Quantum Max Cut on a 4-regular graph with 9 vertices and 18 edges

On 9 qubits, hᵢⱼ = (1 − SWAPᵢⱼ)/2 projects on a singlet. Bound the top eigenvalue λ of Σ hᵢⱼ over the 18 edges 1–2, 1–3, 1–5, 1–9, 2–3, 2–4, 2–6, 3–4, 3–8, 4–5, 4–7, 5–6, 5–8, 6–7, 6–9, 7–8, 7–9, 8–9.

Bounds are rounded outwards (lower ones down, upper ones up). Percentages come from the printed bounds, and the share of λ that the cut achieves is rounded down.

Any state's score bounds λ from below. A maximum cut, {1,4,6,8} | {2,3,5,7,9}, misses 2–3, 7–9, and scores 16/2 as a product state. Singlets on the matching 1–9, 2–6, 3–8, 4–7 leave 1/4 on the other edges, and score 4 + 14/4 = 7.5.

From above, a star of d edges has Σh ≤ (d+1)/2, so the positive parts of 2⟨h⟩ − 1 form a fractional matching. Its dual, yᵢ + yⱼ ≥ 1 with y = 1/2 on every vertex, gives λ ≤ (18 + 4.5)/2 = 11.25.

Squares of Hermitian operators are nonnegative, and expand by h² = h and {hᵢⱼ, hᵢₖ} = (hᵢⱼ + hᵢₖ − hⱼₖ)/2. Images are under the 8 symmetries generated by (2 3)(6 8), (1 4)(7 9) and (1 6 4 8)(2 7 3 9).
  (7 − 2(h₁₂ + h₁₃) − 3h₁₅ − 4h₁₉)² = 49 − 15(h₁₂ + h₁₃) − 21h₁₅ − 26h₁₉ − 2h₂₃ − 3(h₂₅ + h₃₅) − 4(h₂₉ + h₃₉) − 6h₅₉, weight 6, 4 images
  (5 − 2(h₁₅ + h₄₅ + h₅₆ + h₅₈))² = 25 − 10(h₁₅ + h₄₅ + h₅₆ + h₅₈) − 2(h₁₄ + h₁₆ + h₁₈ + h₄₆ + h₄₈ + h₆₈), weight 3
  (3 − 2(h₁₂ + h₁₃ + h₂₃))² = 9 − 6(h₁₂ + h₁₃ + h₂₃), weight 11, 4 images
The weighted sum is ≥ 0, with constant 4×6×49 + 3×25 + 4×11×9 = 1647. Dropping non-edges, each coefficient of −h should reach 156:
  8 edges like 1–2: 6×15 + 11×6 = 156
  1–5, 4–5, 5–6, 5–8: 6×21 + 3×10 = 156
  1–9, 2–6, 3–8, 4–7: 6×26 = 156
  2–3, 7–9: 2×6×2 + 2×11×6 = 156
So λ ≤ 1647/156 < 10.5577.

Diagonalization certifies 9.91382 ≤ λ ≤ 9.91383. Measured from the lower end, the stars are 13% off and these squares 6.5%. At level k of a hierarchy, a semidefinite program finds the best sum of squares of degree-k polynomials in Paulis or swaps:
  Pauli level 1 (9 moments): λ ≤ 15.0001, 51% off
  swap level 1 (73 moments): λ ≤ 9.9938, 0.81% off
  Pauli level 2 (73 moments): λ ≤ 9.9444, 0.31% off
  swap level 1 plus products of two edges (265 moments, 0.4 s): λ ≤ 9.91383, <0.001% off

Uncertified ⟨h⟩ at swap level 1 (in brackets, the top eigenstate), for one edge of each symmetry class: 0.58 (0.61) on 1–2, 0.61 (0.59) on 1–5, 0.65 (0.65) on 1–9, 0.15 (0.04) on 2–3. The relaxation puts 12.101 on the 36 pairs within {1…9}, where a total spin ≥ 1/2 allows (9 − 1)(9 + 3)/8 = 12. That constraint alone gives 9.9639, closing 37% of the gap.

Total spin 9/2 scores 0. For each lower total spin S, the top eigenvalue, and its bound from swap level 1 with ⟨hS²⟩ = S(S+1)⟨h⟩ imposed:
  S = 7/2, irrep [8,1], dimension 9 − 1 = 8: x/2 ≈ 3.651, where x² − 11x + 27 = 0; bound 3.652
  S = 5/2, irrep [7,2], dimension 36 − 9 = 27: 6.561; bound 6.614
  S = 3/2, irrep [6,3], dimension 84 − 36 = 48: 8.651; bound 8.727
  S = 1/2, irrep [5,4], dimension 126 − 84 = 42: 9.914; bound 9.963
Only S = 1/2 has a bound reaching λ.

By the printed squares alone, the cut achieves 8/10.5577 ≥ 75.7% of λ.